A two-dimensional exciton with Rashba coupling in both bands

In effective atomic units, H = ½p² + ½(σ_xp_y − σ_yp_x) + 0.2(τ_xp_y − τ_yp_x) − 1/r describes the relative motion at zero total momentum, with Pauli matrices σ and τ for the two carriers and no exchange. Enclose E, the second level with J_z = L_z + (σ_z + τ_z)/2 = 0 and even parity under x → −x combined with σ_xτ_x, in the 2D continuum.

Bounds are rounded outwards (lower ones down, upper ones up), and each ε up to which W ≥ 0 is proved is rounded down. Gaps and percentages come from the printed numbers.

The mirror parity makes the two helicities equal, so the couplings add. Without the attraction, H₀ has in this sector the lowest band ½p² − √((0.7p_y)² + (0.7p_x)²). Its minimum is at |p| = 0.7, where the energy is E₀ = −0.7²/2 = −0.245. Below, a label (m, spin) stands for its normalized projection on the mirror sector, so that m = 0 with ↑↓ has the spinor (|↑↓⟩ + |↓↑⟩)/√2.

Giving 0.24p² to the attraction puts its second level in this sector, n = 3/2, at −(2/9)/0.48. Then the band of H₀ − 0.24p² starts at −0.7²/1.04 = −49/104. Together, E ≥ −0.9342.

To prove E ≥ ε, show that H − ε has at most one negative eigenvalue. For a share t of the kinetic energy, write H − ε = [t(p² + λ²)/2 − 1/r] + W. The bracket is diagonal in the Sturmians, which are Coulomb functions with the common exponent λ and ⟨1/r⟩ = 1. Its entries are tλn − 1, with n = radial nodes + |m| + ½, so only the first few are negative. If W ≥ 0, then W ≥ WP(PWP)⁻¹PW for any projector P (Aronszajn), and with P on a few Sturmians that leaves a finite matrix.

Now P takes all Sturmians with n ≤ N. The upper bound is Rayleigh–Ritz's in the same shells, with its own λ, and both are checked in interval arithmetic.
N | functions | λ | t | lower | upper | gap/binding | seconds, given λ
3/2 | 3 | 1.2 | 0.41 | −0.72 | −0.22 | 1.6 | 0.008
5/2 | 5 | 1.1 | 0.37 | −0.613 | −0.495 | 0.38 | 0.008
9/2 | 9 | 1.1 | 0.326 | −0.5620 | −0.5539 | 0.026 | 0.009
13/2 | 13 | 1.1 | 0.32 | −0.55839 | −0.55800 | 0.0012 | 0.008
19/2 | 19 | 1.1 | 0.32 | −0.5582215 | −0.5582185 | 9.6e-6 | 0.008
27/2 | 27 | 1.1 | 0.32 | −0.5582203624 | −0.5582203594 | 9.6e-9 | 0.008
The binding energy obeys 0.3132203594 ≤ E₀ − E ≤ 0.3132203624, and relative gaps use its lower end. The earlier lower bound falls short of the best upper one by 120% (shared kinetic energy).

At N = 13/2 and λ = 1.1, a small t leaves more Sturmians with tλn < 1, and a large t makes W ≥ 0 fail sooner:
t | 1/(tλ) | W ≥ 0 is proved up to ε = | lower
0.03 | 30.3 | −0.2708 | none found
0.08 | 11.4 | −0.3148 | none found
0.2 | 4.55 | −0.4273 | −0.5593
0.32 | 2.84 | −0.5539 | −0.55839
0.64 | 1.42 | −1.0678 | −1.068

The best Ritz function's moments (uncertified) are ⟨1/r⟩ ≈ 0.536, ⟨r⟩ ≈ 2.61, ⟨σ_xp_y − σ_yp_x⟩ ≈ −0.829, ⟨τ_xp_y − τ_yp_x⟩ ≈ −0.829 and ⟨σ·τ⟩ ≈ 1.00. The weights of abs(m) = 0 and 1 are 0.5919 and 0.4081.

Other levels, bounded the same way:
sector | level | lower | upper | level − E ≥ | ≤
J_z = 0, odd mirror parity | 1 | −2.08857 | −2.08856 | −1.53035 | −1.53033
J_z = 1 | 1 | −2.28947 | −2.28946 | −1.73125 | −1.73123
J_z = 2 | 1 | −0.63179 | −0.63178 | −0.07357 | −0.07355
J_z = 0, even mirror parity | 1 | −2.45557 | −2.45556 | −1.89735 | −1.89733

Varying a factor on the coupling:
factor | E₀ | binding at least | at most
0.3 | −0.02205 | 0.24027 | 0.24029
0.7 | −0.1201 | 0.28378 | 0.28379
1 | −0.245 | 0.31322 | 0.31323
1.4 | −0.4802 | 0.34513 | 0.34514